Bounds on the magnetization of the Hubbard model on a chain with triangles and five sites per cell at n = 1

Spin-½ electrons move on an infinite one-dimensional lattice with sites A, B, C, D and E in each cell. Each cell's bonds, with the far end's cell offset in brackets, are of four types:
  α: A–C, C–A(1)
  β: B–E, D–E
  γ: C–E
  δ: C–C(1)
Coordination numbers are 2 for A, 1 for B and D, 5 for C, and 3 for E.

  H = −Σ_bonds t T_ij + Σ_sites U d_i,

with T_ij = Σ_σ (c†_iσ c_jσ + h.c.), n_i = n_i↑ + n_i↓ and d_i = n_i↑ n_i↓. Here t = 1 and U = 6. There is n = 1 electron per site. Let m be twice the total Sᶻ per site, and e(m) the lowest energy per site at that m. How large can m be in a ground state, with and without a field term −b m?

Bounds are rounded outwards (lower ones down, upper ones up), the lines' intercepts down and trial values Φ up; a tiny safety margin can shift even round values. Percentages come from the printed numbers, and the percentage of saturation is rounded up.

Lower bounds come from Anderson's argument. In a symmetry-averaged state equivalent terms have equal means, so one cell of H − μ Σ n_i − 2bSᶻ has the same mean as any cluster operator h with the same total coefficient for each type of term. That mean is at least the lowest level of h over all particle numbers, or the sum of these if several clusters share h. The equivalent sites are B ~ D. The coefficients are optimized on the sites C0 E0 A1 C1 (I) and B0 C0 D0 E0 (II), and then on C0 A1 B1 C1 D1 E1 A2 C2, there with T_ij and S_i·S_j allowed on further pairs (S_i the spin at i), in 10 s a point. Sites are named by position, so B1 is site B of cell 1. Upper bounds are from matrix-product states of bond dimension up to 56. The gap between the two is given relative to the energy 0.418 that the lowest trial state gains over uncorrelated sites, filled at random so as to minimize just the on-site terms. These have energy 0.

At m = 1/5, with sites numbered from 1 as listed, the coefficients on four sites, at μ = 3.16 and b = 0, round to
  h on I = −1.12 T_13 − 0.88 T_34 − 0.37 T_12 − T_14 + 6 d_3 + 4.2 d_1 + 2 d_4 + 0.25 d_2 − 3.16 n_3 − 2.08 n_1 − 1.19 n_4 + 0.02 n_2 − 0.04 Sᶻ_1 + 0.02 Sᶻ_4 − 0.01 Sᶻ_2.
  h on II = −2(T_14 + T_34)/2 − 0.63 T_24 + 12(d_1 + d_3)/2 − 0.2 d_2 + 5.75 d_4 − 6.32(n_1 + n_3)/2 + 0.11 n_2 − 3.18 n_4 + 0.02 Sᶻ_2 + 0.01 Sᶻ_4.
With 0, 1, 2, … electrons the lowest levels are about 0.00, −4.40, −7.59, −7.921, −7.932, −7.69, −6.49, −4.05, −0.37 on I; 0.00, −4.63, −8.26, −10.548, −10.559, −10.552, −8.66, −5.40, −1.23 on II. The proved minima give e ≥ [−7.9316 − 10.5594 + 3.16 × 5]/5 ≥ −0.539. A separate certificate, not shown, has less rounded coefficients, and its own minima over all particle numbers give −0.536.

At m = 13/15, the coefficients on four sites, at μ = 1.59 and b = 1.53, round to
  h on I = −1.06 T_13 − 0.94 T_34 − 0.95 T_12 − T_14 + 6 d_3 + 4.89 d_1 + 1.11 d_4 + 5.6 d_2 − 1.59 n_3 − 1.71 n_1 + 0.12 n_4 − 1.3 n_2 − 3.06 Sᶻ_3 − 1.71 Sᶻ_1 − 1.33 Sᶻ_4 − 1.93 Sᶻ_2.
  h on II = −2(T_14 + T_34)/2 − 0.05 T_24 + 12(d_1 + d_3)/2 + 0.4 d_4 − 3.18(n_1 + n_3)/2 − 0.29 n_4 − 6.12(Sᶻ_1 + Sᶻ_3)/2 − 0.02 Sᶻ_2 − 1.13 Sᶻ_4.
The levels are about 0.00, −4.57, −7.24, −8.491, −8.495, −7.37, −3.56, 2.06, 8.64 on I; 0.00, −3.80, −6.92, −7.107, −7.107, −7.102, −6.78, −0.84, 5.46 on II. The proved minima give e ≥ [−8.4951 − 7.1071 + 1.59 × 5 + 1.53 × 13/3]/5 ≥ −0.205. A separate certificate with less rounded coefficients gives −0.204.

The table's other lower bounds, including all those on 8 sites, come from separate certificates that are not shown. Unless stated otherwise, what follows uses the better lower bound in each row. Full polarization is m = 1. Each certificate holds at every m, as a line of slope b below e(m).
m | lower bound, 4 sites | lower bound, 8 sites | upper bound | gap | the better bound's line
0 | −0.536 | −0.457 | −0.418 | 9.3% | −0.457
1/5 | −0.536 | −0.452 | −0.418 | 8.1% | −0.459 + 0.031m
2/5 | −0.526 | −0.423 | −0.385 | 9.1% | −0.562 + 0.346m
3/5 | −0.452 | −0.341 | −0.318 | 5.5% | −0.622 + 0.468m
4/5 | −0.306 | −0.231 | −0.195 | 8.6% | −0.818 + 0.733m
13/15 | −0.204 | −0.171 | −0.140 | 7.4% | −1.278 + 1.277m
The fully polarized state is a single product state, with e(1) = 0 exactly.

Without a field, no line may lie above a trial energy at the ground state's m. Here the state with m = 0 reaches −0.418, so m ≤ (−0.418 + 0.562)/0.346 ≤ 0.42. That is 42% of saturation at most. By convexity and spin reversal e(0) is the minimum, so full polarization costs at least 0.000 + 0.418 = 0.418 and at most 0.000 + 0.457 = 0.457 per site. To beat the state with m = 13/15, saturation needs b ≥ (0.000 + 0.140)/(2/15) ≥ 1.050.

In a field, m minimizes e − bm. A line a + sm and a trial value Φ of e − bm then require a + (s − b)m ≤ Φ.
  At b = 0.3 the state with m = 2/5 reaches −0.505, so m ≥ (−0.505 + 0.459)/(0.031 − 0.3) ≥ 0.17 and m ≤ (−0.505 + 0.622)/(0.468 − 0.3) ≤ 0.70.
  At b = 0.5 the state with m = 3/5 reaches −0.618, so m ≥ (−0.618 + 0.562)/(0.346 − 0.5) ≥ 0.36 and m ≤ (−0.618 + 1.278)/(1.277 − 0.5) ≤ 0.85.
  At b = 0.8 the state with m = 4/5 reaches −0.835, so m ≥ (−0.835 + 0.622)/(0.468 − 0.8) ≥ 0.64 and m ≤ (−0.835 + 1.278)/(1.277 − 0.8) ≤ 0.93.
  At b = 1 the state with m = 13/15 reaches −1.006, so m ≥ (−1.006 + 0.622)/(0.468 − 1) ≥ 0.72 and m ≤ (−1.006 + 1.278)/(1.277 − 1) ≤ 0.99.

Convexity also brackets the field that holds a given m between chords (lower limits under 0.01 are left out):
  m = 1/5: b ≤ (−0.385 + 0.452)/0.2 ≤ 0.34
  m = 2/5: b ≤ (−0.318 + 0.423)/0.2 ≤ 0.53
  m = 3/5: b ≥ (−0.341 + 0.385)/0.2 ≥ 0.22 and b ≤ (−0.195 + 0.341)/0.2 ≤ 0.73
  m = 4/5: b ≥ (−0.231 + 0.318)/0.2 ≥ 0.43 and b ≤ (0.000 + 0.231)/0.2 ≤ 1.16
  m = 13/15: b ≥ (−0.171 + 0.318)/(4/15) ≥ 0.55 and b ≤ (0.000 + 0.171)/(2/15) ≤ 1.29